The vertical singlet–triplet gap of HAlCl⁻, by partitioning

HAlCl⁻ lies in the yz plane, with z pointing from Al to Cl and H on the +y side. It has Al–H = 1.71 Å, Al–Cl = 2.31 Å and ∠HAlCl = 96°. Ĥ is the Coulomb Hamiltonian of 12 electrons (20 more are frozen) in 9 orbitals: 9a′² 10a′² 11a′² 3a″² 12a′² 13a′² of Hartree–Fock (RHF) in aug-cc-pVDZ, and the 3 virtual combinations closest to the STO-3G space. Its rounded integrals define a finite-basis problem, not the continuum one. Energies are in mEh, with totals counted from E(RHF) = −702.066 Eh. The Fock levels are 9a′ −859 (96% on Cl), 10a′ −349 (51% on Cl), 11a′ −269 (80% on Cl), 3a″ −260 (98% on Cl), 12a′ −235 (52% on Cl), 13a′ −69, 4a″ 386 (98% on Al), 14a′ 526 (85% on Al) and 15a′ 640 (71% on Al). Percentages are uncertified weights of orbitals on atoms and, below, of vectors in excitations i → a of the RHF determinant (only the largest are listed). The active orbitals are then relaxed to minimize the mean energy of the two states below (CASSCF), and keep their names.

Bound G = E(triplet) − E(singlet) between the lowest states of each spin in these orbitals (labels in Cs), from growing sets of perturbatively selected configurations. Bounds are rounded outwards. Widths are taken from the printed bounds; other table entries, intermediate steps and diagnostics use unrounded values.

As an exception, the bounds on G come from the printed bounds on the two energies. The Ritz bound U is rounded up.

Each set starts from the heaviest configuration in its spin's lowest state, as found by an untimed diagonalization. The kept configurations give a Ritz bound U, with residual r. Replacing Ĥ's block among the others by anything smaller gives a lower bound, as a small Schur complement. Two choices are a flat floor q, and a scaled diagonal U + κ(D − U), with D each configuration's mean energy. The best q and κ are found from that whole block, and proved by Cholesky factorizations. For small r, the scaled bound is usually about U − e₂/κ, where e₂ = Σr²/(D − U) is the second-order correction.

The singlet (1316 ¹A′ states) starts from RHF's occupations. Its largest second-order terms are 11.1 (13a′² → 4a″²), 2.59 (10a′² → 14a′²) and 2.36 (12a′² → 15a′²). With a residual norm of 196.59 and q = 163, the flat bound is 82.68 − √(80.32² + 196.59²) ≈ −129.7.
kept | ms | U | ‖r‖ | q | flat bound | e₂ | κ | scaled bound | state that limits κ
1 | 1100 | 2.4 | 197 | 163 | −129.7 | 37.5 | 0.49 | −60.1 | 58% 13a′² → 4a″²
6 | 1200 | −16.0 | 171 | 268 | −99.2 | 19.1 | 0.55 | −50.0 | 56% 3a″ → 4a″
24 | 1200 | −30.8 | 97.1 | 274 | −64.1 | 6.00 | 0.56 | −42.0 | 50% 3a″ → 4a″
87 | 1200 | −36.8 | 36.2 | 296 | −41.3 | 0.653 | 0.59 | −38.0 | 35% 3a″ → 4a″
243 | 1300 | −37.44 | 15.9 | 613 | −37.87 | 0.0961 | 0.60 | −37.62 | 15% 10a′ 3a″² 12a′ → 4a″² 15a′²
596 | 2500 | −37.541 | 4.03 | 900 | −37.562 | 0.00527 | 0.68 | −37.552 | 8.4% 10a′ 11a′² 12a′ → 4a″² 15a′²
With 243 kept, the scaled bound is 0.072 under the uncertified −37.548, and the flat one 0.32. Plain U − e₂ is no bound: with 1 kept it gives −35.1, above that −37.548.

The triplet (1722 ³A″ states) starts from 13a′ → 4a″. Its largest second-order terms are 2.59 (10a′² 13a′ → 4a″ 14a′²), 2.52 (10a′ → 4a″) and 2.38 (12a′² 13a′ → 4a″ 15a′²). With a residual norm of 192.23 and q = 191, the flat bound is 111.62 − √(79.38² + 192.23²) ≈ −96.4.
kept | ms | U | ‖r‖ | q | flat bound | e₂ | κ | scaled bound | state that limits κ
1 | 3300 | 32.3 | 192 | 191 | −96.4 | 29.9 | 0.46 | −25.1 | 48% 12a′ → 4a″
6 | 2800 | 27.5 | 186 | 261 | −76.2 | 23.9 | 0.55 | −14.1 | 25% 3a″ 12a′ → 4a″²
29 | 2900 | 11.1 | 123 | 267 | −43.6 | 10.4 | 0.56 | −7.6 | 25% 3a″ 12a′ → 4a″²
106 | 2700 | 2.2 | 52.5 | 545 | −3.2 | 1.66 | 0.57 | −0.9 | 25% 3a″ 12a′ → 4a″²
305 | 2600 | 0.62 | 20.2 | 559 | −0.18 | 0.165 | 0.62 | 0.34 | 13% 3a″ → 15a′
775 | 5400 | 0.458 | 5.13 | 1070 | 0.430 | 0.00896 | 0.66 | 0.442 | 15% 9a′ 10a′ 3a″ 12a′ → 4a″² 15a′²
With 305 kept, the scaled bound is 0.11 under the uncertified 0.448, and the flat one 0.63. Plain U − e₂ is no bound: with 1 kept it gives 2.4, above that 0.448. Ignoring the signs outside the kept 305, as Gershgorin's discs do, would cut κ from 0.62 to −0.22.

Factorizations show that no other symmetry of either spin in this space falls below its bound. Row by row, with the better lower bound, G lies in [−27.5, 92.4], [1.9, 77.5], [23.2, 53.1], [35.9, 40.2], [37.78, 38.24] and [37.983, 38.010]. The last is [1.0335, 1.0344] eV, with a width of 0.071% of the uncertified |G| = 38.00 mEh. In this space the singlet is lower, as row 2 is the first to show.

Varying ∠HAlCl, with new orbitals and about 45% kept:
∠HAlCl | singlet | energy | triplet | energy | G
90° | ¹A′, 93% RHF's occupations | [−36.513, −36.502] | ³A″, 96% 13a′ → 4a″ | [4.315, 4.334] | [40.817, 40.847]
96° | ¹A′, 93% RHF's occupations | [−37.552, −37.541] | ³A″, 97% 13a′ → 4a″ | [0.442, 0.458] | [37.983, 38.010]
110° | ¹A′, 92% RHF's occupations | [−33.892, −33.879] | ³A″, 97% 13a′ → 4a″ | [−3.408, −3.385] | [30.471, 30.507]
130° | ¹A′, 90% RHF's occupations | [−17.268, −17.250] | ³A″, 97% 13a′ → 4a″ | [1.036, 1.064] | [18.286, 18.332]
150° | ¹A′, 86% RHF's occupations | [8.435, 8.458] | ³A″, 96% 13a′ → 4a″ | [14.262, 14.285] | [5.804, 5.850]
170° | ¹A′, 82% RHF's occupations | [34.452, 34.460] | ³A″, 95% 13a′ → 4a″ | [38.140, 38.155] | [3.680, 3.703]

So G falls at each step from 90° to 170°.